Anisotropic two-photon Rabi model: seventh level of a sector

A doublet (σz = ±1, σ₊ = σ₋† = |↑⟩⟨↓|) couples to an untruncated oscillator a. In units of a's quantum,
H = a†a + 0.5σz + 0.25(a²σ₊ + a†²σ₋) + 0.4(a†²σ₊ + a²σ₋).
Enclose the seventh-lowest eigenvalue E among the states that H connects to |0,↓⟩ (no quanta).

Bounds are rounded outwards (lower ones down, upper ones up). Gaps come from the printed numbers.

a²σ₊ annihilates |0,↓⟩, and a†²σ₊ and a†²σ₋ alternately generate |0,↓⟩, |2,↑⟩, |4,↓⟩, |6,↑⟩, |8,↓⟩, …. In this chain d(n) = ⟨n|H|n⟩ and β(n) = ⟨n−1|H|n⟩², counting sites from 0.
|4j,↓⟩: d(2j) = 4j − 0.5, β(2j) = 0.0625(4j)(4j−1).
|4j+2,↑⟩: d(2j+1) = (4j+2) + 0.5 = 4j + 2.5, β(2j+1) = 0.16(4j+2)(4j+1).
Thus d = −0.5, 2.5, 3.5, 6.5, 7.5, 10.5, 11.5, 14.5, … and β = 0, 0.32, 0.75, 4.8, 3.5, 14.4, 8.25, 29.12, ….

For any weight q > 0, a link can lower the energy by at most qψ(n)² + (β/q)ψ(n−1)², by a completed square. So H ≥ diag R, with R(n) = d(n) − q(n) − β(n+1)/q(n+1) and q(0) = 0. For the tail, q(2j) = 0.25(4j) and q(2j+1) = 0.4(4j+2) give
R(2j) = 4j − 0.5 − 0.25(4j) − 0.4(4j+1) = 1.4j − 0.9,
R(2j+1) = 4j + 2.5 − 0.4(4j+2) − 0.25(4j+3) = 1.4j + 0.95.
Beyond site 20, R(n) ≥ R(22) = 14.5 ≥ x = 8.592, so there the pivots of H − x, eliminated inwards by p(n) = d(n) − x − β(n+1)/p(n+1), are at least q(n). From q(21) = 16.8, rounding down:
p(20): 30.908 − 275.52/16.8 → 14.508
p(19): 29.908 − 97.5/14.508 → 23.187
p(18): 26.908 − 224.96/23.187 → 17.206
p(17): 25.908 − 78.75/17.206 → 21.331
p(16): 22.908 − 179.52/21.331 → 14.492
p(15): 21.908 − 62/14.492 → 17.629
p(14): 18.908 − 139.2/17.629 → 11.011
p(13): 17.908 − 47.25/11.011 → 13.616
p(12): 14.908 − 104/13.616 → 7.269
p(11): 13.908 − 34.5/7.269 → 9.161
p(10): 10.908 − 73.92/9.161 → 2.839
p(9): 9.908 − 23.75/2.839 → 1.542
p(8): 6.908 − 48.96/1.542 → −24.843
p(7): 5.908 + 15/24.843 → 6.511
p(6): 2.908 − 29.12/6.511 → −1.565
p(5): 1.908 + 8.25/1.565 → 7.179
p(4): −1.092 − 14.4/7.179 → −3.098
p(3): −2.092 + 3.5/3.098 → −0.963
p(2): −5.092 + 4.8/0.963 → −0.108
p(1): −6.092 + 0.75/0.108 → 0.852
p(0): −9.092 − 0.32/0.852 → −9.468
With six negative pivots, Sylvester's law of inertia allows at most six levels below x, so E ≥ 8.592.

Cutting the chain after site 20 can only raise each level (Ritz). At x = 8.595, rounding up:
p(20): 30.905 → 30.905
p(19): 29.905 − 97.5/30.905 → 26.751
p(18): 26.905 − 224.96/26.751 → 18.496
p(17): 25.905 − 78.75/18.496 → 21.648
p(16): 22.905 − 179.52/21.648 → 14.613
p(15): 21.905 − 62/14.613 → 17.663
p(14): 18.905 − 139.2/17.663 → 11.025
p(13): 17.905 − 47.25/11.025 → 13.62
p(12): 14.905 − 104/13.62 → 7.27
p(11): 13.905 − 34.5/7.27 → 9.16
p(10): 10.905 − 73.92/9.16 → 2.836
p(9): 9.905 − 23.75/2.836 → 1.531
p(8): 6.905 − 48.96/1.531 → −25.074
p(7): 5.905 + 15/25.074 → 6.504
p(6): 2.905 − 29.12/6.504 → −1.572
p(5): 1.905 + 8.25/1.572 → 7.154
p(4): −1.095 − 14.4/7.154 → −3.107
p(3): −2.095 + 3.5/3.107 → −0.968
p(2): −5.095 + 4.8/0.968 → −0.136
p(1): −6.095 + 0.75/0.136 → −0.58
p(0): −9.095 + 0.32/0.58 → −8.543
Seven are negative, so E < 8.595.

Likewise, with more digits and enough sites to converge, for levels 1 to 8:
level | uncoupled | lower | upper
1 | −0.5 | −0.6108 | −0.6107
2 | 2.5 | 1.5990 | 1.5991
3 | 3.5 | 2.9690 | 2.9691
4 | 6.5 | 4.0914 | 4.0915
5 | 7.5 | 5.9691 | 5.9692
6 | 10.5 | 7.7206 | 7.7207
7 | 11.5 | 8.5936 | 8.5937
8 | 14.5 | 10.2331 | 10.2332
Levels 6 and 7 stay at least 0.872 apart.

Levels 6 to 8 have the mean spacing D ≈ 1.26. Each row is a separate certificate, whose pivots keep more digits than the worked ones.
last site kept | lower (pivots) | upper (chain cut there) | gap/D | time
6 | 4.7 (tail) | 15.0 | 8.2 | 4 ms
9 | 6.10 (tail) | 10.08 | 3.2 | 4 ms
12 | 8.40 | 8.82 | 0.33 | 4 ms
17 | 8.5890 | 8.5957 | 0.0053 | 4 ms
21 | 8.593586 | 8.593635 | 3.9e-5 | 5 ms
26 | 8.593619962 | 8.593620008 | 3.7e-8 | 7 ms
(tail): set by the least R further out.

The uncertified eigenvector's largest weights are 29% on |6,↑⟩, 11% on |8,↓⟩ and 10% on |20,↓⟩, with ⟨a†a⟩ ≈ 12.9 and ⟨σz⟩ ≈ 0.117.